Gap of the AKLT model on a decorated dice lattice

Put a spin 3/2 on each vertex of degree 3 and a spin 3 on each vertex of degree 6 of the dice lattice (the hubs), and 5 spins 1 along each edge. H sums, over neighbouring pairs, the projector on their highest total spin. Its unique ground state Ω has one spin-½ singlet on each bond. Bound the gap Δ on all large tori.

All bounds and ranges are rounded outwards (lower limits down, upper ones up). The percentage width comes from the printed bounds.

A star is a hub with ℓ sites on each leg. Its zero-energy states are labelled by a free spin ½ at the end of each leg. Their Gram matrix is the hub's symmetrizer, with each site multiplying its leg's σᶻ by −1/3 and σˣ, σʸ by −1/3. Normalized to mean 1, it has the eigenvalues
degree 3, ℓ = 1: 8/9 (×4), 10/9 (×4)
degree 3, ℓ = 2: 80/81 (×4), 82/81 (×4)
degree 6, ℓ = 1: 512/729 (×5), 1792/2187 (×27), 3968/3645 (×25), 8128/5103 (×7)
degree 6, ℓ = 2: 0.9634 (×5), 0.9795 (×27), 1.012 (×25), 1.062 (×7)

Neighbouring stars share 2ℓ − 5 sites. Let δ be the cosine of the least nonzero angle between their zero-energy spaces, which such Gram matrices determine. The projectors P on the stars' excited states obey {P,P′} ≥ −δ(tP + P′/t) for any t > 0, and other pairs commute. So ΣP has a gap of at least 1 − (3√2)δ:
ℓ | shared sites b | (1/3)ᵇ, for comparison | δ ≤ | 1 − (3√2)δ ≥ | seconds, including any work on the star's gap below
3 | 1 | 0.333 | 0.337 | −0.43 | 0.4
4 | 3 | 0.0370 | 0.0373 | 0.841 | 4
5 | 5 | 0.00412 | 0.00415 | 0.982 | 2

The star with ℓ = 1 can be diagonalized. Its lowest sectors:
degree | Sᶻ | states | zero modes | next level ≥
3 | 1/2 | 22 | 3 | 0.2834
3 | 3/2 | 17 | 1 | 0.2834
3 | 5/2 | 10 | 0 | 0.2834
3 | 7/2 | 4 | 0 | 1.1999
6 | 0 | 673 | 20 | 0.0664
6 | 1 | 644 | 15 | 0.0664
6 | 2 | 560 | 6 | 0.0664
6 | 3 | 435 | 1 | 0.0664
6 | 4 | 294 | 0 | 0.0664
6 | 5 | 168 | 0 | 0.3641
Longer legs are glued on one at a time, each sharing one site with the star. Parts with gaps e and e′, whose zero-energy spaces meet at cosine d, have a joint gap of at least [e + e′ − √((e − e′)² + 4ee′d²)]/2. A star's terms add up to at least eP, and no bond lies in more than two stars, so H ≥ (e/2)ΣP.
For ℓ = 4, a leg has e′ ≥ 0.4489. At degree 3 the steps have d ≤ 0.433, 0.386, 0.344 and leave e ≥ 0.19, 0.147, 0.123. At degree 6 the steps have d ≤ 0.493, 0.479, 0.462, 0.434, 0.388, 0.347 and leave e ≥ 0.0483, 0.0362, 0.0279, 0.0223, 0.0187, 0.0163. So Δ ≥ 0.0163 × 0.841/2 ≥ 0.00685.
For ℓ = 5, a leg has e′ ≥ 0.4132. At degree 3 the steps have d ≤ 0.431, 0.385, 0.34 and leave e ≥ 0.187, 0.144, 0.12. At degree 6 the steps have d ≤ 0.484, 0.469, 0.452, 0.431, 0.385, 0.341 and leave e ≥ 0.0487, 0.0369, 0.0287, 0.023, 0.0194, 0.017. So Δ ≥ 0.017 × 0.982/2 ≥ 0.00834.

Upper bound. Act on Ω with Σ(−1)ⁱuᵢOᵢ over the spins 1 of one edge, which by symmetry gives a state orthogonal to it. On that edge and its two hubs, Ω is an unknown mixture within 18 zero-energy states, so the trial energy lies between the extreme eigenvalues of a problem of that size. Where O = Sᶻ and S⁺ share a u, only the better is listed:
O | u | trial energy
Sᶻ | 4, 0, 5, 0, 5 | 0.324 to 0.436
S⁺ | 1, 1, 1, 1, 1 | 0.38 to 0.439

So the model is gapped, with 0.00834 ≤ Δ ≤ 0.436, a width of 98% of the upper bound.